6 to 14 fermions held together by a power-law potential in one dimension

N identical fermions move in the one-dimensional continuum at zero total momentum, with H = Σpᵢ²/2m + Σv(rᵢⱼ) over all pairs and v(r) = r⁶. Units are ħ = m = 1. They have two spin states. Bound the bottom E of the spectrum when these hold 3 + 3, 4 + 3, 5 + 5 or 7 + 7 particles.

Bounds are rounded outwards (lower ones down, upper ones up), with each boson energy in the summary rounded up; error margins can move even an exact value by one in its last digit. Gaps come from the printed numbers.

Pairs. At zero total momentum H is the sum over pairs of ap² + v with a = 2/N (Hall–Post), so an even pair is above that operator's lowest even level, and an odd pair above its lowest odd one. Even pairs outnumber odd ones by at most Σ(column − row) over the Young diagram whose columns are the spin populations.
Stars. H is also half the sum, over each choice of a central particle, of the others moving independently around it in ap² + v with a = 1/(N − 1) (Lévy-Leblond). They must fill its levels by Pauli's rule. Let Fₙ be the sum of the lowest n, and F′ₙ the same for particles that must vanish at the centre, which see each odd level twice. A spin state with n particles then contributes [(N − n)Fₙ + nF′ₙ₋₁]/2.
Upper bounds come from determinants of oscillator orbitals, the lowest being exp(−r²/2s). With Q quanta, their internal kinetic energy is (Q + (1/2)(N − 1))/2s, and their potential energy is a sum of Talmi integrals Iₖ, the means of v in the densities r²ᵏ exp(−r²/2s). As v is convex in r², any tangent α + λr² lies below it, and that solvable problem bounds E from the same side (envelope theory).

N = 3 + 3. At a = 1/3 the even and odd levels are at least 0.502 and 1.903. The diagram gives −3, so at least 9 of the 15 pairs are odd, and E ≥ 6 × 0.502 + 9 × 1.903 ≥ 20.13. At a = 1/5 the lowest states are at or above 0.342, 1.297, 2.713 and 4.466, so E ≥ 3 F₃ + 3 F′₂ = 3 × 4.352 + 3 × 2.594 ≥ 20.83. The determinant has Q = 6 and ⟨H⟩ = 4.25/s + (321/64)I₀ + (129/16)I₁ − (81/32)I₂ + (45/16)I₃ + (105/64)I₄. At s = 0.136, I₀, I₁, … ≈ 0.03773, 0.2641, 0.7924, 1.743, 3.237, so ⟨H⟩ ≈ 31.25 + 10.53 and E ≤ 41.78. The tangent at r = 0.867 has α ≈ −0.8495 and λ ≈ 1.695, so E ≥ 15α + 8.5√(12λ) ≥ 25.59.

N = 4 + 3. At a = 2/7 the even and odd levels are at least 0.447 and 1.695. The diagram gives −6, so on average at least 13.5 of the 21 pairs are odd, and E ≥ 7.5 × 0.447 + 13.5 × 1.695 ≥ 26.23. At a = 1/6 the lowest states are at or above 0.298, 1.131, 2.366, 3.895 and 5.664, so E ≥ 1.5 F₄ + 2 F′₃ + 2 F₃ + 1.5 F′₂ = 1.5 × 7.690 + 2 × 6.157 + 2 × 3.795 + 1.5 × 2.262 ≥ 34.83. The determinant has Q = 9 and ⟨H⟩ = 6/s + (777/128)I₀ + (1685/128)I₁ − (747/64)I₂ + (1245/64)I₃ − (1715/128)I₄ + (945/128)I₅. At s = 0.119, I₀, I₁, … ≈ 0.0252774, 0.176942, 0.530825, 1.16782, 2.16880, 3.61467, so ⟨H⟩ ≈ 50.420 + 16.633 and E ≤ 67.06. The tangent at r = 0.887 has α ≈ −0.9740 and λ ≈ 1.857, so E ≥ 21α + 12√(14λ) ≥ 40.73.

N = 5 + 5. At a = 1/5 the even and odd levels are at least 0.342 and 1.297. The diagram gives −15, so at least 30 of the 45 pairs are odd, and E ≥ 15 × 0.342 + 30 × 1.297 ≥ 44.04. At a = 1/9 the lowest states are at or above 0.220, 0.834, 1.746, 2.874, 4.178 and 5.638, so E ≥ 5 F₅ + 5 F′₄ = 5 × 9.852 + 5 × 7.416 ≥ 86.34. The determinant has Q = 20 and ⟨H⟩ ≈ 12.25/s + 54375 s³. At s = 0.0931, ⟨H⟩ ≈ 131.58 + 43.88 and E ≤ 175.46. The tangent at r = 0.916 has α ≈ −1.1814 and λ ≈ 2.1120, so E ≥ 45α + 24.5√(20λ) ≥ 106.06.

N = 7 + 7. At a = 1/7 the even and odd levels are at least 0.266 and 1.008. The diagram gives −35, so at least 63 of the 91 pairs are odd, and E ≥ 28 × 0.266 + 63 × 1.008 ≥ 70.95. At a = 1/13 the lowest states are at or above 0.167, 0.633, 1.325, 2.181, 3.171, 4.279, 5.493 and 6.805, so E ≥ 7 F₇ + 7 F′₆ = 7 × 17.249 + 7 × 14.186 ≥ 220.04. The determinant has Q = 42 and ⟨H⟩ ≈ 24.25/s + (2.9327×10⁵) s³. At s = 0.0725, ⟨H⟩ ≈ 334.48 + 111.76 and E ≤ 446.24. The tangent at r = 0.949 has α ≈ −1.4609 and λ ≈ 2.4332, so E ≥ 91α + 48.5√(28λ) ≥ 267.38.

Summary. The first bound puts every pair in the even level. The gap is between the best lower bound and the upper one, relative to the trial state's kinetic energy.
N | no Pauli rule | parity | stars | envelope | upper bound | gap
3 + 3 | 7.53 | 20.13 | 20.83 | 25.59 | 41.78 | 52% (envelope)
4 + 3 | 9.38 | 26.23 | 34.83 | 40.73 | 67.06 | 52% (envelope)
5 + 5 | 15.39 | 44.04 | 86.34 | 106.06 | 175.46 | 53% (envelope)
7 + 7 | 24.20 | 70.95 | 220.04 | 267.38 | 446.24 | 53% (envelope)
Subtracting the energy of a Gaussian state of as many bosons proves that antisymmetry costs at least 25.59 − 8.04 = 17.55 for N = 6, 40.73 − 10.03 = 30.70 for N = 7, 106.06 − 16.44 = 89.62 for N = 10 and 267.38 − 25.82 = 241.56 for N = 14.